Stretching zero-point energy of FBeI

Consider the 2 bonds of FBeI, leaving out all other motion: 1 is Be–F (1.374 Å, a = 1.94 Å⁻¹); 2 is Be–I (2.175 Å, a = 1.28 Å⁻¹). With Δrᵢ a bond's extension and aᵢ its Morse parameter, let xᵢ = aᵢΔrᵢ ∈ ℝ, pᵢ = −i∂/∂xᵢ and yᵢ = 1 − exp(−xᵢ). Wilson's kinetic matrix and B3LYP/def2-TZVPP force constants, rounded and without couplings under 0.4%, give symmetric matrices g and f. In cm⁻¹, H = p·gp + y·fy, with

p·gp = 10.4p₁² + 3.28p₂² − 9.3p₁p₂,
y·fy = 37500y₁² + 30500y₂² + 2400y₁y₂.

Bound its lowest eigenvalue E. All claims are about this model, not about experiment.

Bounds, including any figure marked "at least" or "at most", are rounded outwards (lower ones down, upper ones up); within lower bounds, ε and d·η/2 are rounded up, and the bonds' energies down, while the full N is shrunk slightly. The percentages below come from the printed numbers.

Uncoupled, each bond would be a Morse oscillator with energy √(gᵢᵢfᵢᵢ) − gᵢᵢ/4, in all 621.900 + 315.471 = 937.371. Since |2gᵢⱼpᵢpⱼ| ≤ ε(gᵢᵢpᵢ² + gⱼⱼpⱼ²) for ε = |gᵢⱼ|/√(gᵢᵢgⱼⱼ), and likewise for f, paying for the cross terms leaves the shares (0.203, 0.203) of the gᵢᵢ and (0.964, 0.964) of the fᵢᵢ. So E ≥ 275.73 + 139.75 = 415.48, and with one quantum in bond 2 the next level is at least 693.98.

Completing a square with any vector field F(x) gives p·gp ≥ div F − F·g⁻¹F. Take F = N(y − η) for a matrix N with diagonal d, so that div F = Σdᵢ(1 − yᵢ), and put η = f⁻¹d/2. What remains is a quadratic form, and

E ≥ tr N − d·η/2 whenever f − Nᵀg⁻¹N ⪰ 0.

For N = diag(335.7, 110.8) that matrix has the pivots 7900, 36.9, and E ≥ 446.5 − 0.84. The choice N = √(gf) makes the matrix vanish. Its trace is half the sum of the harmonic frequencies 357.3, 1337.1, which before their rounding is at least 847.21. It has d = (594.73, 252.48) and η = (0.00781, 0.00383), whose unrounded values give d·η/2 ≤ 2.81. A rounded version that passes the test exactly is N = [594.72, −152.67; −201.17, 252.47], which gives 844.38.

From above, take the product of exp(−bᵢ(1 − mᵢ)xᵢ + bᵢyᵢ), with b = (60.05, 96.43) and means ⟨y⟩ = m = (0.00817, 0.00486). Its energy is 467.09 (kinetic) + 467.07 (variances) + 3.32 (m·fm). Ritz's method multiplies it by polynomials in y. Each distance below is to the best opposite bound, 844.40 or 844.63, relative to the anharmonic correction 2.81.

method | bound | distance | time
N diagonal | ≥ 445.66 | 14200% | 20 ms
N full (4 entries) | ≥ 844.40 | 8.2% | 3 ms
degree 0 (1 function) | ≤ 937.5 | 3310% | 10 ms
degree 2 (6 functions) | ≤ 858.4 | 498% | 10 ms
degree 4 (15 functions) | ≤ 847.3 | 103% | 10 ms
degree 6 (28 functions) | ≤ 845.18 | 28% | 20 ms
degree 8 (45 functions) | ≤ 844.75 | 12% | 10 ms
degree 12 (91 functions) | ≤ 844.64 | 8.5% | 20 ms
degree 16 (153 functions) | ≤ 844.63 | 8.2% | 20 ms

Temple's inequality cannot start, since 693.98 is 151 below the trial energy. So 844.40 ≤ E ≤ 844.63 for FBeI, and the uncoupled value is too high by at least 92.

Relative to the diagonal, bonds 1 and 2 are coupled by −0.796 in g and 0.035 in f, and their y's have correlation −0.481 in the Ritz state. Ignoring it costs at most 400 from below (N diagonal) and at most 94 from above (a product).

Gaps and ratios use the printed bounds unless stated. Intermediate decimals and uncertified values are each rounded from full precision. The final lower bound is that of the full N, kept to eight decimals. The rounded N that is printed proves less.